The magnetization curve of the spin-½ Heisenberg ladder with staggered dimerization

Each cell n ∈ ℤ has spins aₙ and bₙ of length ½ (ħ = 1), and

H = H₀ − h Sᶻ_total, with H₀ = Σₙ [bₙ·aₙ₊₁ + 0.75 aₙ·bₙ₊₁ + 2 aₙ·bₙ].

Bound M, the ground state's Sᶻ per cell, for h ≥ 0.

Bounds on energies, M and h are rounded outwards (lower ones down, upper ones up). Widths come from the printed bounds.

Let e(h) be the ground-state energy per cell. At h = 1.2, the translates of

K = 0.5 b₁·a₂ + 0.5 b₂·a₃ + 0.375 a₁·b₂ + 0.375 a₂·b₃ + 0.3 a₁·b₁ + 1.4 a₂·b₂ + 0.3 a₃·b₃ − 0.28 aᶻ₁ − 0.64 aᶻ₂ − 0.28 aᶻ₃ − 0.28 bᶻ₁ − 0.64 bᶻ₂ − 0.28 bᶻ₃

add up to H. The lowest sectors of K begin at −1.147 for total Sᶻ = −1 (15 states), −1.7195 for 0 (20), −1.716 for 1 (15) and −1.553 for 2 (6). So e(1.2) ≥ −1.720.

Below, L ≤ e comes in the same way from clusters of up to nine spins, with the best added operator that cancels between translates. These are separate certificates, which are not printed, and L(1.2) = −1.6699 improves on the bound from K. A matrix-product state with ⟨H₀⟩ ≤ ε and magnetization m (both rounded safely) gives e ≤ U = ε − hm, rounded up. Reversing all spins shows that M ≥ 0 for h > 0. A ground state at h is a trial state at h′, so (h′ − h)M ≤ U(h) − L(h′), and the best h′ on each side gives the last column. A cluster certificate proves M = 1 for h > 3.751.

h | ε | m | U | L | proved M
0 | −1.6669 | 0 | −1.6669 | −1.6699 | within ±0.0025
0.3 | −1.6669 | 0 | −1.6669 | −1.6699 | 0 to 0.0034
0.6 | −1.6669 | 0 | −1.6669 | −1.6699 | 0 to 0.0050
0.9 | −1.6669 | 0 | −1.6669 | −1.6699 | 0 to 0.010
1.2 | −1.6669 | 0 | −1.6669 | −1.6699 | 0 to 0.12
1.5 | −1.4632 | 0.1471 | −1.6838 | −1.701 | 0.04 to 0.27
1.8 | −1.281 | 0.2581 | −1.7455 | −1.764 | 0.14 to 0.39
2.1 | −1.1035 | 0.3493 | −1.837 | −1.86 | 0.24 to 0.47
2.4 | −0.9154 | 0.4329 | −1.9543 | −1.977 | 0.31 to 0.55
2.7 | −0.7094 | 0.5137 | −2.0963 | −2.118 | 0.39 to 0.63
3 | −0.4728 | 0.5967 | −2.2629 | −2.286 | 0.48 to 0.70
3.3 | −0.1771 | 0.6904 | −2.4554 | −2.471 | 0.56 to 0.81
3.6 | 0.2714 | 0.8199 | −2.6802 | −2.696 | 0.69 to 0.95
3.9 | 0.9375 | 1 | −2.9625 | −2.9625 | 1

The trial energy −1.6669 exceeds L(1.2) by at most 0.003, so M ≤ 0.003/(1.2 − h) below 1.2. For 0 < h ≤ 0.9, this keeps M within 0 to 0.010. The trial state at h = 0 has, averaged over n, ⟨bₙ·aₙ₊₁⟩ = −0.199, ⟨aₙ·bₙ₊₁⟩ = −0.193 and ⟨aₙ·bₙ⟩ = −0.662.

At h = 0.6, the rows 0 and 1.2 give (−1.6699 + 1.6669)/0.6 ≤ M ≤ (−1.6669 + 1.6699)/0.6. That interval depends on the cluster (a run of sites in the order a₁, b₁, a₂, …) as follows. The row a₁…b₃ beats the −1.720 of K on the same cluster, because K has only simple weights and no other added operator.

best of up to three clusters of each length, by the sum of both L | L(0) | L(1.2) | M(0.6) | width, as a part of saturation | time
a₁…b₂ | −1.882 | −1.882 | 0 to 0.36 | 36% | 0.09 s
a₁…a₃ | −1.703 | −1.726 | 0 to 0.099 | 9.9% | 0.1 s
a₁…b₃ | −1.703 | −1.703 | 0 to 0.061 | 6.1% | 0.2 s
a₁…a₄ | −1.6766 | −1.6769 | 0 to 0.017 | 1.7% | 0.3 s
a₁…b₄ | −1.6766 | −1.6766 | 0 to 0.017 | 1.7% | 0.7 s
first table (up to 9 spins) | −1.6699 | −1.6699 | 0 to 0.0050 | 0.50% | 5 s

The rounded table can't prove an exactly flat plateau, but it limits how wide one can be. A state of magnetization M has ⟨H₀⟩ ≥ L + hM for every row of the first table. To be a ground state it must lie at or below every trial energy, which is possible only between the fields listed here for chosen values of M.

M | ⟨H₀⟩ ≥ | lowest h | highest h
0 | −1.6699 | 0 | (−1.4632 + 1.6699)/0.1471 ≤ 1.41
1/2 | −0.768 | (−0.768 + 1.1035)/(0.5 − 0.3493) ≥ 2.22 | (−0.4728 + 0.768)/(0.5967 − 0.5) ≤ 3.06